¹⁴⁴Sn in the f7/2–p3/2–p1/2–h9/2–f5/2 shell model with pairing and quadrupole forces

¹⁴⁴Sn is modelled as twelve neutrons outside an inert ¹³²Sn core, in the finite basis of the orbits 1f7/2, 2p3/2, 2p1/2, 0h9/2 and 1f5/2 at ε = 0, 0.9, 1.4, 1.6 and 2 MeV. They interact only through pairing of time-reversed states, with G = 0.15 MeV (so that a J = 0 pair in one orbit gains (j + ½)G), and the force −0.01 MeV·(r₁r₂/b²)² P₂(cos θ₁₂) between distinct nucleons, for oscillator orbitals of length b. Bound the ground-state energy E, the lowest of 5,582,751 levels.

Bounds are rounded outwards (lower ones down, upper ones up). Gaps come from the printed numbers, and each set of other percentages is rounded to sum to 100%, counting any unlisted rest.

Some diagonal elements of the interaction V, in MeV:
f7/2–f7/2, J = 0, 2, 4, 6: −0.70, −0.05, 0.03, 0.03
f7/2–p3/2, J = 2…5: −0.06, 0.03, 0.01, 0.06
f7/2–p1/2, J = 3, 4: 0, 0
p3/2–p3/2, J = 0, 2: −0.38, 0.05
p3/2–p1/2, J = 1, 2: 0.08, 0.02
p1/2–p1/2, J = 0: −0.15
Between J = 0 pairs in f7/2, p3/2, p1/2, h9/2, f5/2, V ≈ [−0.70, −0.56, −0.30, −0.68, −0.53; −0.56, −0.38, −0.33, −0.47, −0.39; −0.30, −0.33, −0.15, −0.34, −0.38; −0.68, −0.47, −0.34, −0.85, −0.66; −0.53, −0.39, −0.38, −0.66, −0.55].

Average over all determinants of (f7/2)⁸ (p3/2)⁴. Pair counts times means of the unrounded V are 28·(−0.00706) for f7/2–f7/2, 32·0.02314 for f7/2–p3/2 and 6·(−0.02183) for p3/2–p3/2. With Σε = 3.6, this centroid gives E ≤ 4.02.

H is the sum over 66 pairs of V + (ε₁ + ε₂)/11, whose lowest eigenvalues are at least −2.303 (J = 0), −0.131 (J = 2), −0.072 (J = 4) and −0.034 (J = 2). So E ≥ 66·(−2.303) ≥ −152.00. By Yang's bound one pair state holds at most 12·20/(2·30) = 4 pairs, so filling the multiplets gives E ≥ 4·(−2.303) + 20·(−0.131) + 36·(−0.072) + 6·(−0.034) ≥ −14.63.

Minimizing ⟨H⟩ over two-body density matrices that obey necessary conditions gives a lower bound. Coupled to good angular momentum, the matrix has 241 entries. D, Q and G require ⟨O†O⟩ ≥ 0 for O = aa, a†a† and a†a, and T1 and T2 require ⟨O†O + OO†⟩ ≥ 0 for a†a†a† and a†a†a, in blocks labelled by the rank of O. Where a row's optimum clearly violates a block not yet imposed, one is named.
conditions | blocks, largest size | E ≥ | gap | violated eigenvalue | time
D | 9, 11 | −152.00 | 5032% | G(1): −4.6 | 50 ms
DQ | 18, 11 | −152.00 | 5032% | G(1): −4.6 | 0.1 s
DG | 19, 20 | 0.05 | 31% | Q(0): −0.29 | 0.2 s
DQG | 28, 20 | 0.15 | 27% | T2(3/2): −0.15 | 0.2 s
+T1 | 40, 65 | 0.19 | 26% | T2(3/2): −0.14 | 2 s
+T2 | 53, 204 | 0.73 | 8.2% | – | 49 s
From above, Hartree–Fock (0.1 s) gives 4.02 and seniority 0 (90 states, 0.2 s) gives 0.98. So 0.73 ≤ E ≤ 0.98 MeV, with the lower bound from the +T2 row, whose own certificate isn't printed. Gaps to that upper bound are shares of 3.04 MeV, the trial state's gain below the centroid, and include that state's own error.

In the trial state, the DQG certificate's squares make up its gap of 0.83 MeV (D 59%, G 27%, Q 14%). Of its 10 G blocks, these matter most. Listed, from unrounded values, are the lowest eigenvalue at the DQ optimum, the MeV lost if the block is dropped, its squares' value in the trial state, and the main transitions in its leading square (where that is well determined).
block | eigenvalue | loss | value | transitions
(3) | −4.62 | 1.4 | 0.03 | 21% f7/2→f7/2, 13% f5/2→p1/2, 11% p3/2→f7/2
(1) | −4.62 | 0.87 | 0.01 | 50% f7/2→f7/2, 27% h9/2→h9/2, 9% p3/2→p3/2
(5) | −4.61 | 0.76 | 0.01 | 32% f5/2→f5/2, 13% h9/2→p1/2, 9% f7/2→f7/2
(4) | −4.61 | 0.37 | 0.08 | 27% p1/2→f7/2, 22% f5/2→p3/2, 15% p3/2→f7/2
(2) | −4.61 | 0.21 | 0.06 | 37% p3/2→f7/2, 12% p1/2→p3/2, 11% f5/2→f7/2
(6) | −4.09 | 0.010 | 0.01 | 34% f5/2→f7/2, 33% h9/2→p3/2, 21% h9/2→f7/2
(0) | 4.12 | 0.0074 | 0.02 | –

The orbits' occupations (uncertified), and the number of pairs in the fullest J = 0 state, with I the total spin:
optimum | f7/2 | p3/2 | p1/2 | h9/2 | f5/2 | pairs | ⟨I²⟩
DQ | 3.68 | 1.85 | 0.85 | 3.44 | 2.19 | 66.00 | −1696.9
DQG | 6.00 | 1.71 | 0.66 | 2.57 | 1.06 | 3.05 | 0.01
+T1 | 6.17 | 1.71 | 0.64 | 2.45 | 1.02 | 3.05 | 0.009
+T2 | 6.55 | 1.75 | 0.59 | 2.23 | 0.87 | 2.92 | 0.9
Hartree–Fock | 8.00 | 4.00 | 0 | 0 | 0 | 1.00 | 0
seniority 0 | 6.70 | 1.79 | 0.57 | 2.14 | 0.80 | 2.93 | 0

With ⟨H⟩ ≤ 0.98 added, the last rung proves that the lowest state has, on average, 5.59 to 7.37 nucleons in f7/2, 0.92 to 2.64 in p3/2, 0.12 to 1.24 in p1/2, 1.26 to 3.28 in h9/2 and 0.29 to 1.62 in f5/2. So p3/2 holds at least 1.36 fewer than the 4 of simple filling.